A moment bootstrap for the ionic Hubbard model on the two-leg ladder at n = 1

Spin-½ electrons move on an infinite one-dimensional lattice with sites A, B, C and D in each cell. Each cell's bonds, with the far end's cell offset in brackets, are of two types:
  α (legs): A–C, B–D, C–A(1), D–B(1)
  β (rungs): A–B, C–D
Each site has three bonds.

  H = −Σ_bonds t T_ij + Σ_sites [(U/2) q_i² + ε q_i],

with T_ij = Σ_σ (c†_iσ c_jσ + h.c.) and q_i = n_i − 1. Here t = 1 and U = 5; ε = 3 on A and D; ε = −3 on B and C. There is n = 1 electron per site, and e is the ground-state energy per site. Which families of operators raise the lower bound on e most?

Bounds on e are rounded outwards (lower ones down, upper ones up), and a tiny safety margin can shift even round values. Gaps and percentages come from the rounded bounds.

For any operators O_a, the matrix ⟨O_a† O_b⟩ is positive semidefinite. The expectation values (moments) of a ground state averaged over the symmetries of H, particle–hole included, obey this. So the least energy of all symmetric moments that do, and that have the given density, is a lower bound, which a sum of squares certifies. Sites are named by position, so B1 is site B of cell 1. The equations of motion
  [c↑(A1), H] = −[c↑(C0) + c↑(B1) + c↑(C1)] + 3 c↑(A1) + 5(n↓(A1) − ½) c↑(A1),
  [c↑(B1), H] = −[c↑(D0) + c↑(A1) + c↑(D1)] − 3 c↑(B1) + 5(n↓(B1) − ½) c↑(B1)
suggest which O to try.

Positive density matrices on single bonds, kept throughout, give e ≥ −2.64764. At that optimum the amplitudes g = ⟨c†_i↑ c_j↑⟩ around site A have Σg² = 3 × 0.432² ≈ 0.560, above Pauli's limit ⟨n↑⟩(1 − ⟨n↑⟩) = 0.278 × 0.722 ≈ 0.201. Operators are taken from windows: those of radius 0 to 2, counted in bonds, around the sites A0 B0 C0 hold 3, 7 and 11 sites. Taking as O every c_i and c†_i in the largest window gives −1.59400. That optimum has Σg² = 2 × 0.261² + 0.175² ≈ 0.167. The site is empty, spin up, spin down or doubly occupied with probabilities 0.397, 0.3015, 0.3015 and 0, for which Cauchy–Schwarz allows 0.3015(√0.397 + √0)² ≈ 0.120, so no state has these moments. Adding b_iσ = (2n_i,−σ − 1)c_iσ gives −1.45960. With windows of radius 0, 1 and 2 this bound is −2.00001, −1.46876 and −1.45960.

Upper bounds come from trial states. Uncorrelated sites, filled at random so as to minimize just the on-site terms, have energy −0.5. A Hartree–Fock state with no appreciable local spins and about equal densities on equivalent sites gives e ≤ −1.37710. Matrix-product states of bond dimension 16, 40 and 100 give e ≤ −1.41549, −1.42453 and −1.42502. A gap is the distance from a lower bound to −1.42502, relative to the energy −0.5 + 1.42502 = 0.92502 gained over the uncorrelated sites.

Each round now tries every remaining family and keeps the best. One-site operators fill the window of radius 2, and the others that of radius 1, which has 8 bonds. Here a pair i, j is a bond; a triple i, j, k is any three connected sites; l is two bonds from i; S is the spin. Adjoints and all spin components are included. The 4-site ρ is the density matrix of the sites A0 B0 C0 D0. A ground state also has ⟨[H, O]⟩ = 0, which is tried for number-conserving O of low degree whose equation needs no new moments. Trials above a size limit were skipped. Each entry is the rise of the rounded lower bound, in percent of the distance 0.03458 from −1.45960 to the upper bound, and 0 stands for anything under 0.05.
family | new moments at first | round 1 | round 2 | round 3 | round 4 | round 5
{n_i, n_i², S_i, c†_i c_j} | 105 | 0 | 0 | 1.4 | 0 | 0
{c_i c_i, c_i c_j} | 40 | 0 | 0 | 1.2 | 0 | 0.1
q_i c_j | 74 | 23.6 | 7.5 | 6.3 | kept | kept
S_i c_j | 96 | 48.1 | kept | kept | kept | kept
c†_i c_j c_j | 74 | 9.2 | 4.1 | 3.8 | 3.3 | kept
S_i S_j | 25 | 0 | 0 | 0 | 0 | 0
{c†_i b_j, b†_i b_j} | 212 | 0 | 0 | 0 | 0 | not tried
S_i b_j | 96 | 21.8 | 7.7 | 3.5 | not tried | not tried
c†_i c_j c_k | 721 | 16.2 | 13.8 | kept | kept | kept
c_i c_j c_k | 149 | 0 | 0 | 1.6 | 0 | 0
S_i c_l | 113 | 14.0 | 10.6 | 5.0 | not tried | not tried
4-site ρ | 275 | 2.0 | 0.8 | 2.3 | 0.1 | not tried
⟨[H, O]⟩ = 0 | 0 | 8.6 | 1.9 | 1.1 | 0.6 | 1.0
Once c†_i c_j c_k is in, the gain from c_i c_j c_k grows from 0% to 1.6%. Once c†_i c_j c_k is in, the gain from 4-site ρ grows from 0.8% to 2.3%. Most of what q_i c_j offered in round 1 is also supplied by S_i c_j.

In the ladder each row adds to those above it. The last columns are some uncertified means at one optimum. Sums and limits use their unrounded values.
added | moments | largest matrix | seconds for this solve alone | lower bound | gap | q_i² on A and D | q_i on A and D | q_i on B and C | T_ij on α | T_ij on β | Σg² | its Cauchy–Schwarz limit
bonds only | 18 | 4 | <0.1 | −2.64764 | 132% | 0.511 | −0.444 | 0.444 | 1.728 | 1.728 | 0.560 | 0.187
c_i | 27 | 11 | <0.1 | −1.59400 | 18% | 0.397 | −0.397 | 0.397 | 1.045 | 0.702 | 0.167 | 0.120
b_i | 45 | 22 | <0.1 | −1.45960 | 3.7% | 0.611 | −0.593 | 0.593 | 0.867 | 0.680 | 0.123 | 0.147
S_i c_j | 141 | 38 | <0.1 | −1.44295 | 1.9% | 0.639 | −0.617 | 0.617 | 0.856 | 0.670 | 0.120 | 0.146
c†_i c_j c_k | 1056 | 110 | 3 | −1.43819 | 1.4% | 0.644 | −0.621 | 0.621 | 0.856 | 0.664 | 0.119 | 0.145
q_i c_j | 1253 | 126 | 5 | −1.43600 | 1.2% | 0.648 | −0.624 | 0.624 | 0.853 | 0.663 | 0.118 | 0.145
c†_i c_j c_j | 1482 | 142 | 6 | −1.43486 | 1.1% | 0.650 | −0.626 | 0.626 | 0.851 | 0.664 | 0.118 | 0.145
⟨[H, O]⟩ = 0 | 1482 | 142 | 8 | −1.43450 | 1.0% | 0.653 | −0.628 | 0.628 | 0.850 | 0.665 | 0.118 | 0.144
A spin with three neighbours has Σ_j S_i·S_j ≥ −1.25. In the row 'c_i', site A holds a spin with probability 0.603, which allows −0.754, yet the sum is −0.880. The later rows respect this to 0.01 at that site.

From the bound −1.43450 after round 5, leaving out c_i costs 0.02771; b_i costs 0.02509; S_i c_j costs 0.00342; c†_i c_j c_k costs 0.00285; q_i c_j costs 0.00205; c†_i c_j c_j costs 0.00129; ⟨[H, O]⟩ = 0 costs 0.00036.

The gap 0.00948 of the best bound splits among the terms of H by the difference of their uncertified means:
term | coefficient per site | mean in the bound | in the best trial state | part of the gap
q_i² on A and D | 1.25 | 0.65264 | 0.67011 | 0.02184
q_i on A and D | 1.5 | −0.62791 | −0.64588 | −0.02696
q_i² on B and C | 1.25 | 0.65264 | 0.67011 | 0.02184
q_i on B and C | −1.5 | 0.62791 | 0.64588 | −0.02696
T_ij on α bonds | −1 | 0.84976 | 0.83371 | 0.01605
T_ij on β bonds | −0.5 | 0.66524 | 0.65785 | 0.00370
These approximate parts add up to 0.00951.

Result: −1.43450 ≤ e ≤ −1.42502, a gap of 1.0%. The best mean-field energy found, −1.37710, is too high by 0.04792 to 0.05740.